Rydberg blockade on a king's graph with vacancies (20 atoms), at detuning Δ = 4

20 atoms sit on a square grid of spacing 1 (dots are empty):
  1  2  3  4  5
  6  7  .  .  8
  9 10 11 12 13
  . 14 15 16  .
 17 18  . 19 20
A radius of 1.6 blockades 42 pairs. No such pair may be doubly excited. In units of half the Rabi frequency, H = −Σ σˣᵢ − Δk on the allowed configurations, where k counts excited atoms and Δ = 4. Bound the lowest energy E₀.

Bounds, including those on Hψ/ψ, ⟨k⟩ and the cliques' levels, are rounded outwards (lower ones down, upper ones up) unless marked ≈. Widths come from the printed bounds.

Keeping the blockade only inside the cliques {1,2,6,7}, {3}, {4,5}, {8,12,13}, {9}, {10,11,14,15}, {16,19,20}, {17,18} enlarges the space, which can only lower the energy. Each clique is then a superatom whose drive grows as √size, with lowest level −(4 + √(16 + 4×4))/2 > −4.829, −(4 + √(16 + 4×3))/2 > −4.646, −(4 + √(16 + 4×2))/2 > −4.45 and −(4 + √(16 + 4×1))/2 > −4.237, so E₀ ≥ −2×4.829 − 2×4.646 − 2×4.45 − 2×4.237 = −36.324.

Off-diagonal elements are ≤ 0, so E₀ ≥ min Hψ/ψ for any ψ > 0 (Barta). The N(k) configurations with k excitations leave at most F(k) atoms free to be excited. Take ψ = 1.8ᵏ. Then Hψ/ψ (last column) is lowest for an excited set that leaves the most free:
k | N | such a set | its free atoms | F | −k/1.8 − 4k − 1.8F ≥
0 | 1 | {} | {1…20} | 20 | −36
1 | 20 | {5} | {1,2,3,6,7,9…20} | 17 | −35.16
2 | 148 | {1,3} | {5,8…20} | 14 | −34.32
3 | 519 | {1,3,5} | {9…20} | 12 | −35.27
4 | 918 | {1,3,5,9} | {11,12,13,15…20} | 9 | −34.43
5 | 816 | {1,3,5,9,17} | {11,12,13,15,16,19,20} | 7 | −35.38
6 | 359 | {1,3,5,9,11,13} | {17,18,19,20} | 4 | −34.54
7 | 72 | {1,3,5,9,11,13,17} | {19,20} | 2 | −35.49
8 | 5 | {1,3,5,9,11,13,17,19} | {} | 0 | −36.45
So this ψ gives E₀ ≥ −36.45. From above, ψ = 6.7ᵏ weights the rows by N×44.89ᵏ, mostly k = 6 (2.6%), k = 7 (23.6%) and k = 8 (73.6%). The unrounded weights give ⟨k⟩ ≥ 7.707, so E₀ ≤ −(4 + 2/6.7)⟨k⟩ ≤ −33.12.

Now let ψ be any function of k. Barta gives E₀ ≥ −35.67 if every ratio r(k) = ψ(k+1)/ψ(k) has F(k)r(k) ≤ 35.67 − 4k − k/r(k−1). Rounding each down:
  r(0) = 35.67/20 → 1.783
  r(1) = (35.67 − 4 − 1/1.783)/17 → 1.829
  r(2) = (35.67 − 8 − 2/1.829)/14 → 1.898
  r(3) = (35.67 − 12 − 3/1.898)/12 → 1.84
  r(4) = (35.67 − 16 − 4/1.84)/9 → 1.944
  r(5) = (35.67 − 20 − 5/1.944)/7 → 1.871
  r(6) = (35.67 − 24 − 6/1.871)/4 → 2.115
  r(7) = (35.67 − 28 − 7/2.115)/2 → 2.18
and finally 35.67 − 32 − 8/2.18 ≈ 0.00028 ≥ 0. This is a tridiagonal eigenproblem with squared off-diagonals (k+1)F(k) = 20, 34, 42, 48, 45, 42, 28, 16. Rayleigh's upper bound replaces F(k) by its mean (k+1)N(k+1)/N(k), giving 20, 2²×148/20 ≈ 29.6, 3²×519/148 ≈ 31.6, 4²×918/519 ≈ 28.3, 5²×816/918 ≈ 22.2, 6²×359/816 ≈ 15.8, 7²×72/359 ≈ 9.83, 8²×5/72 ≈ 4.44.

Barta's and Rayleigh's bounds, each optimized separately, with parameters counted after symmetry and widths relative to the 2.3533 that driving provably gains below −32:
  ψ(k), from the two tridiagonal eigenvalues (8 parameters): [−35.6693, −33.1444], 107%
  a factor per excited atom (20 parameters, 0.3 s): [−34.7044, −34.3387], 16%
  × a function of k (27 parameters, 0.4 s): [−34.5772, −34.3387], 10%
  × a factor per free atom (43 parameters, 3 s): [−34.3921, −34.3518], 1.7%
  × pair factors at distance 2 in the blockade graph (88 parameters, 16 s): [−34.3744, −34.3527], 0.92%
  eigenvector (all 2858 configurations): [−34.3534, −34.3533]

With 88 parameters, the ψ found by minimizing ⟨H⟩ has min Hψ/ψ ≈ −36.73, while Barta's best ψ has ⟨H⟩ ≈ −34.3508.

Eigenvectors also give E₀ ≥ −32.4886 at Δ = 3.75 and −36.2314 at 4.25. By concavity in Δ, the ground state's ⟨k⟩ lies between 4(34.3533 − 32.4886) = 7.4588 and 4(36.2314 − 34.3533) = 7.5124. So a measurement finds one of the 5 maximum independent sets with probability ≥ ⟨k⟩ − 7 ≥ 0.4588 (numerically 0.59).